The best shape of cluster for the attractive Hubbard model on the face-centred cubic lattice at n = 2/3

Spin-½ electrons move on an infinite three-dimensional lattice. The bond vectors, in the lattice basis, are (1,0,0), (0,1,0), (0,0,1), (1,0,−1), (1,−1,0), (0,1,−1). Each site has twelve bonds.

  H = −Σ_bonds t T_ij + Σ_sites U d_i,

with T_ij = Σ_σ (c†_iσ c_jσ + h.c.), n_i = n_i↑ + n_i↓ and d_i = n_i↑ n_i↓. Here t = 1 and U = −4. There are n = 2/3 electrons per site, and e is the ground-state energy per site.

Which of these clusters of six sites gives the highest lower bound on e? Sites are named by position, so 100 is the site at (1,0,0).
  (a) 011 012 020 101 112 201
  (b) 020 021 022 101 102 111
  (c) 020 021 022 101 110 111
  (d) 011 012 111 120 121 201
  (e) 001 002 010 100 110 111
  (f) 001 002 010 011 100 110
  (g) 001 002 010 011 100 101
  (h) 011 012 021 101 110 111
  (i) 001 010 011 100 101 110

Bounds are rounded outwards (lower ones down, upper ones up). Gaps come from the printed numbers.

Averaging a ground state over the lattice's symmetries keeps its energy and gives equivalent terms equal means. So if a cluster operator h has the same total coefficient, for each type of term, as one cell of H − μ Σ n_i, then e − (2/3)μ = ⟨h⟩, which is at least the lowest level λ of h over all sectors of particle number and Sᶻ. Each bound has its own best μ, and a cluster's means refer to a mixture of the lowest states of h with the right density. A cell has six bonds, so with the sites numbered as listed, equal weights are:
cluster | bonds | shape | weight of a bond | of a site
(a) | 12 13 14 25 46 | tree | 6/5 | 1/6
(b) | 12 23 26 45 46 56 | triangle, three dangling sites | 1 | 1/6
(c) | 12 15 23 26 45 46 56 | triangle, 4-ring, one dangling site | 6/7 | 1/6
(d) | 12 13 23 34 35 36 45 | two triangles, one dangling site | 6/7 | 1/6
(e) | 12 13 14 34 35 45 56 | two triangles, two dangling sites | 6/7 | 1/6
(f) | 12 13 14 15 24 34 35 36 46 56 | five triangles | 3/5 | 1/6
(g) | 12 13 14 15 16 24 26 34 35 46 56 | seven triangles | 6/11 | 1/6
(h) | 12 13 14 15 16 23 26 36 45 46 56 | eight triangles | 6/11 | 1/6
(i) | 12 13 14 15 23 24 26 35 36 45 46 56 | eight triangles | 1/2 | 1/6

Upper bounds come from trial states. Uncorrelated sites, filled at random so as to minimize just the on-site terms, have energy −4/3. A BCS state (on-site pair amplitudes up to 0.16) gives e ≤ −3.1615. Separate rods holding 13/24 of the bonds, in matrix-product states of bond dimension 50, give e ≤ −2.5045. A gap is the distance from a lower bound to −3.1615, relative to the energy −4/3 + 3.1615 ≈ 1.8282 gained over the uncorrelated sites.

Each bound is at its best μ. N lists the particle numbers in one optimal mixture, with uncertified probabilities.
cluster | equal weights | optimized weights | gap | N | seconds
(a) | −7.5776 | −6.8195 | 200% | 3 (0.12), 4 (0.76), 5 (0.12) | 0.6
(b) | −7.7121 | −6.7487 | 196% | 2 (0.03), 3 (0.02), 4 (0.89), 5 (0.03), 6 (0.03) | 0.5
(c) | −6.7378 | −6.0657 | 159% | 3 (0.04), 4 (0.94), 6 (0.02) | 0.6
(d) | −6.9073 | −5.5754 | 132% | 2 (0.269), 3 (0.022), 4 (0.456), 5 (0.077), 6 (0.092), 7 (0.049), 8 (0.028), 9 (0.006), others (0.001) | 0.7
(e) | −6.8788 | −6.3503 | 174% | 4 | 0.3
(f) | −5.7797 | −5.2249 | 113% | 3 (0.11), 4 (0.82), 5 (0.03), 6 (0.04) | 0.4
(g) | −5.4405 | −4.9967 | 100% | 3 (0.037), 4 (0.926), 5 (0.037) | 0.5
(h) | −5.7819 | −4.8950 | 95% | 2 (0.223), 3 (0.025), 4 (0.562), 5 (0.044), 6 (0.068), 7 (0.036), 8 (0.030), 9 (0.008), others (0.004) | 0.5
(i) | −4.7313 | −4.7313 | 86% | 4 | 0.2

Cluster (i) is best either way. Here a cluster with more bonds always gives the better optimized bound. Reweighting helps (d) most, by 1.3319.

The weights of (a), at μ = −6.34, round to
  h = −3.63(T_12 + T_14)/2 − 1.19 T_13 − 1.18(T_25 + T_46)/2 − 2.61 d_1 − 1.6(d_2 + d_4)/2 + 0.01 d_3 + 0.2(d_5 + d_6)/2 + 3.22 n_1 + 2.47(n_2 + n_4)/2 + 0.65(n_5 + n_6)/2.
With 0, 1, 2, … electrons the lowest levels are about 0.00, −1.13, −2.591, −2.591, −2.594, −2.593, −2.589, −1.97, −1.33, −0.09, 1.00, 5.31, 8.68. The proved minimum gives e ≥ −2.5937 − 6.34 × 2/3 ≥ −6.8204. A separate certificate, not shown, has less rounded coefficients, and its own minimum over all particle numbers gives −6.8195.

The weights of (h), at μ = −1.68, round to
  h = −5.8(T_12 + T_13 + T_14 + T_15 + T_26 + T_36 + T_46 + T_56)/8 − 0.2 T_16 − 4(d_1 + d_6)/2 + 1.68(n_1 + n_6)/2.
The levels are about 0.00, −1.76, −3.774, −3.774, −3.781, −3.781, −3.781, −3.781, −3.781, −3.781, −3.781, −2.12, −0.64. The proved minimum gives e ≥ −3.7806 − 1.68 × 2/3 = −4.9006. A separate certificate with less rounded coefficients gives −4.8950.

For (i) the weights, at μ = −1.73, round to
  h = −6(T_12 + T_13 + T_14 + T_15 + T_23 + T_24 + T_26 + T_35 + T_36 + T_45 + T_46 + T_56)/12 − 4(d_1 + d_2 + d_3 + d_4 + d_5 + d_6)/6 + 1.73(n_1 + n_2 + n_3 + n_4 + n_5 + n_6)/6.
The levels are about 0.00, −1.71, −3.549, −3.39, −3.578, −3.40, −3.575, −3.38, −3.552, −2.67, −2.05, −1.16, −0.54. The proved minimum gives e ≥ −3.5780 − 1.73 × 2/3 ≥ −4.7314. Keeping more decimals of the minimum gives −4.7313.

The gap 1.5698 of (i) splits among the terms of H by the difference of their uncertified means:
term | coefficient per site | mean in the bound | in the best trial state | part of the gap
T_ij | −6 | 0.65679 | 0.43541 | 1.3283
d_i | −4 | 0.19763 | 0.13727 | 0.2414
These approximate parts add up to 1.5697.

Two shapes can share H, each adding its own λ. Pairing (i) with (a), (b), (c), (d), (e), (f), (g) or (h) gains nothing at this precision.

Result: −4.7313 ≤ e ≤ −3.1615, a gap of 86%. The lower bound comes from cluster (i), as worked above.

With U tripled, the optimized bounds become (a) −8.0946, (b) −7.9963, (c) −7.4942, (d) −7.0264, (e) −7.6970, (f) −6.8273, (g) −6.6433, (h) −6.5640 and (i) −6.4976, so the lead is unchanged.